Contact forces on a line: energy bounds for AAABC with masses 1 : 1 : 2

Particles on a continuous line, at zero total momentum, have H = Σpᵢ²/2mᵢ − Σgᵢⱼ δ(xᵢ − xⱼ), with ħ = 1, masses m_A = 1, m_B = 1 and m_C = 2, and couplings g_AA = −1, g_AB = 4, g_AC = 4 and g_BC = 0. Like particles are bosons. Bound the bottom E of the spectrum of AAABC, and test its stability.

Bounds given as decimals are rounded outwards (lower ones down, upper ones up), and decimal values of ε down. Percentages come from the printed numbers.

Pairs. If the kinetic energy is shared out as Σaᵢⱼpᵢⱼ², with pᵢⱼ conjugate to xᵢ − xⱼ, each attractive pair contributes at least −g²/4a. With μ the reduced mass, the naive a = 1/(8μ) drops the pairs' overall motion, and Hall and Post's a = (mᵢ + mⱼ)/(2μΣm) does not. Their optimized version also mixes spectators' momenta into each pᵢⱼ (particles are numbered alphabetically). Percentages are gaps to the best upper bound, relative to its size.
The attractive pairs AB and AC get a = (1/4, 3/16) and E ≥ 3 × (−16) + 3 × (−64/3) = −112 (258%), or a = (1/3, 3/8) and E ≥ 3 × (−12) + 3 × (−32/3) = −68 (118%). With p₁₄ = (p₁ − p₄)/2 − (5/54)(p₂ + p₃) + (2/81)p₅ and p₁₅ = (p₁ − p₅)/2 − (47/194)(p₂ + p₃) − (37/388)p₄, the shares can be a = (0.59233, 0.52916), rounded down, and E ≥ −42.94 (37%).

Orderings. Cut space into the orderings of the particles, and split each contact's g into shares y and y′ for the two orderings that meet there. In one ordering, give the particles numbers u that step up by y from left to right. Completing the squares |∂ᵢΨ + 2mᵢuᵢΨ|², with Σmu shifted to 0, absorbs those shares and leaves the energy ε = −2[Σmu² − (Σmu)²/Σm], so E ≥ min ε. One choice is y = g/2. Another is Barta's, 2mᵢuᵢ = −∂ᵢ ln ψ for ψ = exp(−Σκᵢⱼ|xᵢ − xⱼ|) with κ = μg, and then ε is ψ's local energy. Mirror images are counted together.
Here κ = −1/2 (AA), 2 (AB), 8/3 (AC) and 0 (BC).
ordering | ε for y = g/2 | 2mu from ψ | its ε
AAABC | −31/4 | −11/3, −14/3, −17/3, 6, 8 | −203/3
AAACB | −31/4 | −11/3, −14/3, −17/3, 8, 6 | −203/3
AABAC | −845/12 | −11/3, −14/3, 2, −5/3, 8 | −37
AABCA | −79/4 | −11/3, −14/3, 2, 8/3, 11/3 | −253/9
AACAB | −605/12 | −11/3, −14/3, 8/3, −1/3, 6 | −337/9
AACBA | −79/4 | −11/3, −14/3, 8/3, 2, 11/3 | −253/9
ABAAC | −545/12 | −11/3, −2, −2/3, −5/3, 8 | −79/3
ABACA | −260/3 | −11/3, −2, −2/3, 8/3, 11/3 | −157/9
ACAAB | −110/3 | −11/3, −8/3, 2/3, −1/3, 6 | −241/9
BAAAC | −55/4 | −6, 1/3, −2/3, −5/3, 8 | −107/3
Halving is limited by ABACA, where u = (0, 2, 4, 6, 8) and E ≥ −2[156 − 26²/6] = −260/3 (177%). Barta's choice is limited by AAABC, and gives E ≥ −203/3 (116%).

Best shares. Maximizing min ε, with y + y′ ≥ g at each contact, is a convex problem, whose solution is rounded here. The last column compares its multipliers with the orderings' probabilities in the best one-term trial state, each rounded so that they add up to 1.
ordering | y | ε | probability
AAABC | −0.5, −0.5, 4.12, −0.64 | −32.14 | 0.064 / 0.042
AAACB | −0.5, −0.5, 3.48, 0.64 | −32.14 | 0.087 / 0.057
AABAC | −0.5, 2.38, −0.12, 1.99 | −32.28 | 0.078 / 0.070
AABCA | −0.5, 3.03, −0.2, 2.01 | −32.14 | 0.123 / 0.130
AACAB | −0.5, 2.34, 0.52, 2.15 | −32.20 | 0.119 / 0.106
AACBA | −0.5, 2.81, 0.2, 1.85 | −32.21 | 0.134 / 0.144
ABAAC | 0.91, 1.62, −0.5, 2.36 | −32.11 | 0.082 / 0.091
ABACA | 1.28, 0.97, 1.19, 1.64 | −32.37 | 0.132 / 0.169
ACAAB | 1.33, 1.66, −0.5, 2.72 | −32.24 | 0.114 / 0.124
BAAAC | 3.09, −0.5, −0.5, 2.67 | −32.24 | 0.067 / 0.067
So E ≥ −32.37, and with six decimals in y, E ≥ −32.21 (3.0%, 0.1 s).

Upper bounds. The state exp(−Σ c × gap between neighbours) is continuous if each rate c depends only on the two groups that the gap separates, and an ordering then has weight Π1/c, as does its mirror image.
Barta's ψ has c = 11/3 (A|AABC), 6 (B|AAAC), 8 (C|AAAB), 25/3 (AA|ABC), 17/3 (AB|AAC), 19/3 (AC|AAB) and 14 (BC|AAA), and the weighted mean of its ε gives E ≤ −30.14. Rates (4.2, 5.7, 7.8, 8.3, 6.4, 7.1, 12) give −31.00, and a sum of six such terms gives −31.26 (7.5 s).

Result. The same method bounds the fragments, whose energies are the break-up thresholds. For the whole cluster, −32.21 ≤ E ≤ −31.26. The thresholds obey E(AABC) ≥ −21.46, E(AAC) + E(AB) ≥ −13.80, E(AAAC) ≥ −13.43 and E(AAB) + E(AC) ≥ −13.03, and the rest are no lower than the last, so AAABC is stable by at least 9.8.